Three different atoms in a one-dimensional trap

Atoms A, B and C of masses 4, 3 and 6 move on a continuous line, each in a harmonic trap with ħ = ω = 1. Pairs repel by gδ(x − x′), with g(AB) = 1, g(AC) = 2 and g(BC) = 5. E is the lowest level of even parity of the internal motion, without the centre of mass's ½.

Bounds are rounded outwards (lower ones down, upper ones up). Gaps come from the printed numbers.

In mass-scaled coordinates this is a plane oscillator, where a pair of reduced mass μ makes a δ line of strength γ = g√μ: 1√(12/7) = 1.3093 for AB, 2√(12/5) = 3.0984 for AC and 5√2 = 7.0711 for BC. Each ordering fills a wedge of angle φ, with cos²φ = (12/7) × (12/5)/4² = 9/35 (59.53°) for BAC, cos²φ = (12/7) × 2/3² = 8/21 (51.89°) for ABC and cos²φ = (12/5) × 2/6² = 2/15 (68.58°) for ACB. Free levels are 1, 3, 3, 3, 5, 5, 5, 5, …, and hard cores on all three pairs give 1 + 180°/68.58° in ACB, so 1 ≤ E ≤ 3.625.

In the free state with (0, 0) quanta along and across AB, √π V = 1.3093 + 3.0984 + 7.0711 ≈ 11.479, so first order estimates 1 + 11.479/√π = 7.476, beyond even the hard-core value.

Weinstein weakens each line by letting it act on only n Hermite modes. With G their free resolvent, each negative eigenvalue of 1/γ + G(ε) is a level lifted above ε. Take ε = 2.32 and the mode exp(−x²/2), which leaves 1.82 for the motion across. On one line G = Γ(−0.66)/2Γ(−0.16) = 0.2835. Between lines √π G = Σⱼ C(2j, j) 4⁻ʲ cos²ʲφ/(2j + 1 − ε):
AB and AC: −1/1.32 + (9/70)/0.68 + (243/9800)/2.68 + 0.00531/4.68 + 0.00120/6.68 + …, so the whole series gives G = −0.3148
AB and BC: −1/1.32 + (4/21)/0.68 + (8/147)/2.68 + (160/9261)/4.68 + (160/27783)/6.68 + …, so G = −0.2552
AC and BC: −1/1.32 + (1/15)/0.68 + (1/150)/2.68 + (1/1350)/4.68 + 8.64×10⁻⁵/6.68 + …, so G = −0.3706.
On AB, AC and BC, 1/γ + G = [[0.7638 + 0.2835, −0.3148, −0.2552], [−0.3148, 0.3227 + 0.2835, −0.3706], [−0.2552, −0.3706, 0.1414 + 0.2835]], with eigenvalues −0.014, 0.876 and 1.22. Of one free level under 2.32, none can stay, so E ≥ 2.32. At 2.37, [[1.098, −0.291, −0.227], [−0.291, 0.657, −0.351], [−0.227, −0.351, 0.476]] lifts zero of one, too few.

Rayleigh–Ritz with polynomials in each wedge's polar coordinates gives upper bounds. Gaps are relative to the shift from 1, about 1.92.
n | trial functions | lower | upper | gap | time
1 | 7 | 2.32 | 3.11 | 41% | 0.11 s
2 | 19 | 2.873 | 2.920 | 2.4% | 0.12 s
4 | 61 | 2.9117 | 2.9176 | 0.31% | 0.16 s
8 | 127 | 2.9162 | 2.9176 | 0.073% | 0.23 s
16 | 271 | 2.91717 | 2.91754 | 0.019% | 0.48 s
32 | 433 | 2.91742 | 2.91754 | 0.0063% | 1.1 s
So 2.91742 ≤ E ≤ 2.91754. Eight modes give 2.385 without AB (whose trial ⟨V⟩ is 0.273), 2.122 without AC (whose trial ⟨V⟩ is 0.258) and 2.055 without BC (whose trial ⟨V⟩ is 0.110).

The same methods enclose the other low levels of this symmetry.
level | free | bounds (lower at n = 8) | all cores hard
second | 3 | [3.459707, 3.459710] | 1 + 180°/59.53° ≈ 4.024 in BAC
third | 3 | [4.048860, 4.048868] | 1 + 180°/51.89° ≈ 4.469 in ABC
fourth | 3 | [4.7876, 4.7923] | 3 + 180°/68.58° ≈ 5.625 in ACB
fifth | 5 | [5.424013, 5.424027] | 3 + 180°/59.53° ≈ 6.024 in BAC
sixth | 5 | [5.733528, 5.733536] | 1 + 360°/68.58° ≈ 6.249 in ACB

Scaling all couplings:
g(AB), g(AC), g(BC) | lower at n = 16 | upper
0.1, 0.2, 0.5 | 1.522334 | 1.522381
0.5, 1, 2.5 | 2.45496 | 2.45537
2, 4, 10 | 3.30773 | 3.30791
10, 20, 50 | 3.585214 | 3.585228